Ising model on the stretched triangular lattice, with J₁, J₂, J₃, J₄ and h

The infinite stretched triangular lattice consists of the integer points (x, y) with x + y even, with metric R² = x² + 5y². Each site has a spin σ = ±1, and H = Σ J σᵢσⱼ − Σ h σᵢ, counting each pair once, with couplings labelled by symmetry class.

class | R² | example | pairs per site
1 | 4 | (0,0) to (2,0) | 1
2 | 6 | (0,0) to (1,1) | 2
3 | 14 | (0,0) to (3,1) | 2
4 | 16 | (0,0) to (4,0) | 1

Bound the ground-state energy per site, E₀, for (J₁, J₂, J₃, J₄, h) = (20, −15, 6, 11, 23), (−5, 2, −1, 2, 1), (5, 2, 2, 1, 1), (3, 2, 1, −1, 7), (3, 1, 1, 1, 9) and (10, 7, 1, 3, 5).

With spatial averages M = ⟨σ⟩ and C = ⟨σᵢσⱼ⟩, the energy per site is E = J₁C₁ + 2J₂C₂ + 2J₃C₃ + J₄C₄ − hM. An inequality that holds in every state of a small cluster can be averaged over all the cluster's symmetry images. That makes it a linear constraint on these moments in any configuration, periodic or not. Below, a, b, c, … are the values on a cluster's sites, in order, and brackets give the classes of their pairs. Each step adds a constraint that the last optimum violates, and minimizes E again. The steps were picked from a wider search, with the final certificate known.

For (20, −15, 6, 11, 23), E = −23M + 20C₁ − 30C₂ + 12C₃ + 11C₄. Term by term, E ≥ −96 at the moments (M, C₁, C₂, C₃, C₄) = (1, −1, 1, −1, −1).
On the pair a (0,0), b (3,1) [in class 3], L₁ = ⟨(1−a)(1−b)⟩ = 1 − 2M + C₃ ≥ 0. It was −2 at the last optimum; now linear programming gives E ≥ −73 at (0, −1, 1, −1, −1).
On the triangle a (0,0), b (2,0), c (1,1) [ab in class 1; ac, bc in 2], ⟨(a+b−c)²⟩ = 3 + 2C₁ − 4C₂ ≥ 1, as the sum is odd, so L₂ = 1 + C₁ − 2C₂ ≥ 0. It was −2; now E ≥ −43 at (0, −1, 0, −1, −1).
On (−2,0), (0,0), (2,0) [ab, bc in 1; ac in 4], (a+b+c)² ≥ 1 gives L₃ = 1 + 2C₁ + C₄ ≥ 0. It was −2; now E ≥ −38 at (0, 0, 1/2, −1, −1).
On (−2,0), (0,0), (1,1) [ab in 1; bc in 2; ac in 3], (a−b+c)² ≥ 1 gives L₄ = 1 − C₁ − C₂ + C₃ ≥ 0. It was −1/2; now E ≥ −151/4 at (1/4, 0, 1/2, −1/2, −1).
On (0,0), (4,0) [in class 4], L₅ = ⟨(1−a)(1−b)⟩ = 1 − 2M + C₄ ≥ 0. It was −1/2; now E ≥ −248/7 at (1/7, −1/7, 3/7, −5/7, −5/7).
The certificate is E + 248/7 = (48/7)L₁ + (87/7)L₂ + (89/14)L₃ + (36/7)L₄ + (65/14)L₅, in which no term is negative. From above, a search of periodic cells suggests σ = −1 only where x ≡ 0, 1, 2 mod 7 (7-site cell). Per cell 4 of 7, 4 of 14, 12 of 14 and 6 of 7 pairs are antiparallel, which matches the optimum, so E₀ = −248/7.
Relative to the ordering energy (a uniformly random configuration’s energy minus this one’s), 248/7, the gap went 171%, 106%, 21%, 7.3%, 6.6%, 0, and dropping one constraint reopens it to 24% (L₁), 47% (L₂), 21% (L₃), 7.3% (L₄) or 6.6% (L₅). For general couplings the multipliers are (2J₁ + 2J₂ + 6J₃ − 4J₄ + 2h)/7 on L₁, (J₁ − 6J₂ − 4J₃ − 2J₄ + h)/7 on L₂, (4J₁ + 4J₂ + 12J₃ + 6J₄ − 3h)/14 on L₃, (8J₃ + 4J₄ − 2J₁ − 2J₂ − 2h)/7 on L₄ and (8J₄ + 3h − 4J₁ − 4J₂ − 12J₃)/14 on L₅. Varying h alone, the proof holds for 4/3 ≤ h ≤ 41. Below 4/3 the structure is beaten by σ = −1 only where x ≡ 0, 1, 2 mod 6 (6-site cell), with moments (0, −1/3, 1/3, −1, −1/3). Above 41 it is beaten by σ = −1 only where x − y ≡ 0 mod 3 (3-site cell), with moments (1/3, −1/3, 1/3, −1/3, −1/3).

For (−5, 2, −1, 2, 1), E = −M − 5C₁ + 4C₂ − 2C₃ + 2C₄. With L₁ to L₅, E ≥ −13 at (0, 1, −1, 1, −1).
On the sites of L₄, (b+c−a)² ≥ 1 gives L₆ = 1 − C₁ + C₂ − C₃ ≥ 0. It was −2; now E ≥ −9 at (0, 1, −1, −1, −1).
On the sites of L₃, (a−b+c)² ≥ 1 gives L₇ = 1 − 2C₁ + C₄ ≥ 0. It was −2; now E ≥ −6 at (1/3, 1/3, −1, −1/3, −1/3).
On (0,0), (1,1) [in class 2], L₈ = ⟨(1−a)(1−b)⟩ = 1 − 2M + C₂ ≥ 0. It was −2/3, but (0, 0, −1, 0, −1) still reaches −6.
On (0,0), (4,0), (1,1) [ac in 2; bc in 3; ab in 4], (a+b+c)² ≥ 1 gives L₉ = 1 + C₂ + C₃ + C₄ ≥ 0. It was −1; now E ≥ −26/5 at (1/5, 1/5, −3/5, 1/5, −3/5).
The certificate is E + 26/5 = (1/10)L₅ + (14/5)L₆ + (11/10)L₇ + (2/5)L₈ + (4/5)L₉. Take σ = −1 only where x ≡ 0, 2 mod 5 (5-site cell). Per cell 2 of 5, 8 of 10, 4 of 10 and 4 of 5 pairs are antiparallel, which matches the optimum, so E₀ = −26/5.
Relative to the ordering energy, 26/5, the gap went 150%, 73%, 15%, 15%, 0, and dropping one constraint reopens it to 0.96% (L₅), 73% (L₆), 35% (L₇), 4.4% (L₈) or 15% (L₉). As M = 1/5 − (1/10)L₅ + (1/5)L₆ − (1/10)L₇ − (2/5)L₈ + (1/5)L₉, any configuration within ε of E₀ has 1/5 − ε ≤ M ≤ 1/5 + (1/4)ε.

For (5, 2, 2, 1, 1), E = −M + 5C₁ + 4C₂ + 4C₃ + C₄. With L₁ to L₉, E ≥ −12 at (0, −1, −1, −1, 1).
On the sites of L₄, (a+b+c)² ≥ 1 gives L₁₀ = 1 + C₁ + C₂ + C₃ ≥ 0. It was −2; now E ≥ −5 at (1/3, −1/3, −1/3, −1/3, −1/3).
On a (0,0), b (2,0), c (−1,1), d (3,1) [ab in 1; ac, bd in 2; ad, bc in 3; cd in 4], ⟨(a+b+c+d−1)²⟩ = 5 − 8M + 2C₁ + 4C₂ + 4C₃ + 2C₄ ≥ 1, so L₁₁ = 2 − 4M + C₁ + 2C₂ + 2C₃ + C₄ ≥ 0. It was −4/3; now E ≥ −14/3 at (0, −1/3, −1, 1/3, −1/3).
The certificate is E + 14/3 = (2/3)L₃ + (1/12)L₉ + (41/12)L₁₀ + (1/4)L₁₁. Take σ = −1 only where x ≡ 0, 1, 2 mod 6 (6-site cell). Per cell 4 of 6, 4 of 12, 12 of 12 and 4 of 6 pairs are antiparallel, and the moments are (0, −1/3, 1/3, −1, −1/3), so E₀ = −14/3.
Relative to the ordering energy, 14/3, the gap went 157%, 7.1%, 0, and dropping one constraint reopens it to 29% (L₃), 1.8% (L₉), 146% (L₁₀) or 7.1% (L₁₁). The simpler choice of σ = −1 only where x ≡ 0, 1 mod 5 (5-site cell) has moments (1/5, −3/5, 1/5, −3/5, 1/5), so the certificate's nonzero term is L₉ = 4/5, and it lies (1/12)·(4/5) = 1/15 above the lower bound.

For (3, 2, 1, −1, 7), E = −7M + 3C₁ + 4C₂ + 2C₃ − C₄. With L₁ to L₁₁, E ≥ −15/2 at (1/2, −1, 0, 0, 1).
On (0,0), (2,0) [in class 1], L₁₂ = ⟨(1−a)(1−b)⟩ = 1 − 2M + C₁ ≥ 0. It was −1; now E ≥ −19/3 at (1/3, −1/3, −1/3, −1/3, 1).
On the parallelogram a (0,0), b (2,0), c (−1,1), d (1,1) [ab, cd in 1; ac, ad, bd in 2; bc in 3], ⟨(a+b+c+d−1)²⟩ = 5 − 8M + 4C₁ + 6C₂ + 2C₃ ≥ 1, so L₁₃ = 2 − 4M + 2C₁ + 3C₂ + C₃ ≥ 0. It was −4/3; now E ≥ −23/5 at (1/5, −3/5, 1/5, −3/5, 1).
On the sites of L₉, (b+c−a)² ≥ 1 gives L₁₄ = 1 − C₂ + C₃ − C₄ ≥ 0. It was −4/5; now E ≥ −9/2 at (1/2, 0, 0, 0, 1).
The certificate is E + 9/2 = (1/2)L₁ + (1/4)L₁₂ + (11/8)L₁₃ + (1/8)L₁₄ + (7/8)(1 − C₄). Take σ = −1 only at (0,0), with periods (4,0), (2,2) (4-site cell). Per cell 2 of 4, 4 of 8, 4 of 8 and 0 of 4 pairs are antiparallel, which matches the optimum, so E₀ = −9/2.
Relative to the ordering energy, 9/2, the gap went 67%, 41%, 2.2%, 0, and dropping one constraint reopens it to 3.7% (L₁₂), 41% (L₁₃) or 2.2% (L₁₄). Dropping just L₁ costs nothing. For general couplings the multipliers are (h − 2J₁)/2 on L₁, (2J₁ − 4J₂ − 4J₃ + h)/4 on L₁₂, (2J₁ + 4J₂ + 4J₃ − h)/8 on L₁₃, (6J₁ − 4J₂ + 12J₃ − 3h)/8 on L₁₄ and (4J₂ + 3h − 6J₁ − 12J₃ − 8J₄)/8 on (1 − C₄). Varying h alone, the proof holds for 6 ≤ h ≤ 22/3. Below 6 the structure is beaten by σ = −1 only where x ≡ 0 mod 2 (2-site cell), with moments (0, 1, −1, −1, 1).

For (3, 1, 1, 1, 9), E = −9M + 3C₁ + 2C₂ + 2C₃ + C₄. With L₁ to L₁₄, E ≥ −9/2 at (1/2, 0, 0, 0, 0).
On a (−2,0), b (0,0), c (2,0), d (−1,1), e (1,1) [ab, bc, de in 1; ad, bd, be, ce in 2; ae, cd in 3; ac in 4], ⟨(a+b+c+d+e−2)²⟩ = 9 − 20M + 6C₁ + 8C₂ + 4C₃ + 2C₄ ≥ 1, so L₁₅ = 4 − 10M + 3C₁ + 4C₂ + 2C₃ + C₄ ≥ 0. It was −1; now E ≥ −13/3 at (1/3, −1/3, 1/3, −1/3, −1/3).
The certificate is E + 13/3 = (1/3)L₁ + (1/6)L₅ + (2/3)L₁₁ + (11/6)L₁₂ + (1/6)L₁₅. Take σ = −1 only where x − y ≡ 0 mod 3 (3-site cell). Per cell 2 of 3, 2 of 6, 4 of 6 and 2 of 3 pairs are antiparallel, which matches the optimum, so E₀ = −13/3.
Relative to the ordering energy, 13/3, the gap went 3.8%, 0, and dropping one constraint reopens it to 3.8% (L₁), 3.8% (L₅) or 3.8% (L₁₅). Dropping just L₁₁ or L₁₂ costs nothing. As C₃ = −1/3 + (1/3)L₁ − (1/3)L₅ + (2/3)L₁₁ + (1/3)L₁₂ − (1/3)L₁₅, any configuration within ε of E₀ has −1/3 − 2ε ≤ C₃ ≤ −1/3 + ε.

For (10, 7, 1, 3, 5), E = −5M + 10C₁ + 14C₂ + 2C₃ + 3C₄. With L₁ to L₁₅, E ≥ −33/2 at (−1/2, −1, −1, 1, 1).
On the sites of L₂, (a+b+c)² ≥ 1 gives L₁₆ = 1 + C₁ + 2C₂ ≥ 0. It was −2; now E ≥ −10 at (1/7, −1/7, −3/7, 1/7, −5/7).
On the sites of L₁₅, ⟨(a+b+c+d+e)²⟩ = 5 + 6C₁ + 8C₂ + 4C₃ + 2C₄ ≥ 1, so L₁₇ = 2 + 3C₁ + 4C₂ + 2C₃ + C₄ ≥ 0. It was −4/7; now E ≥ −48/5 at (1/5, −1/5, −2/5, 2/5, −3/5).
On a (−2,0), b (0,0), c (2,0), d (4,0), e (−1,1), f (1,1), g (3,1), add these lines, whose means follow the arrows:
  −(a + b + c + d + e + g) → −6M
  2bc + ab + cd + ef + fg → 6C₁
  ae + be + bf + cf + cg + dg → 6C₂
  bg + ce → 2C₃
  ac + bd + eg → 3C₄
Over 2⁷ states the least sum is −5, so L₁₈ = 5 − 6M + 6C₁ + 6C₂ + 2C₃ + 3C₄ ≥ 0. It was −4/5; now E ≥ −9 at (0, 0, −1/2, 1/2, −1).
The certificate is E + 9 = (1/4)L₃ + (1/4)L₅ + (17/4)L₁₆ + (1/4)L₁₇ + (3/4)L₁₈. Take σ = −1 only where 3x − y ≡ 0, 2 mod 8 (4-site cell). Per cell 2 of 4, 6 of 8, 2 of 8 and 4 of 4 pairs are antiparallel, which matches the optimum, so E₀ = −9.
Relative to the ordering energy, 9, the gap went 83%, 11%, 6.7%, 0, and dropping one constraint reopens it to 3.7% (L₃), 31% (L₁₆), 1.2% (L₁₇) or 6.7% (L₁₈). Dropping just L₅ costs nothing. The simpler choice of σ = −1 only where x ≡ 0 mod 3 (3-site cell) has moments (1/3, −1/3, −1/3, 1, −1/3), so the certificate's nonzero term is L₁₇ = 4/3, and it lies (1/4)·(4/3) = 1/3 above the lower bound.

The searches whose results were kept took 0.7 s.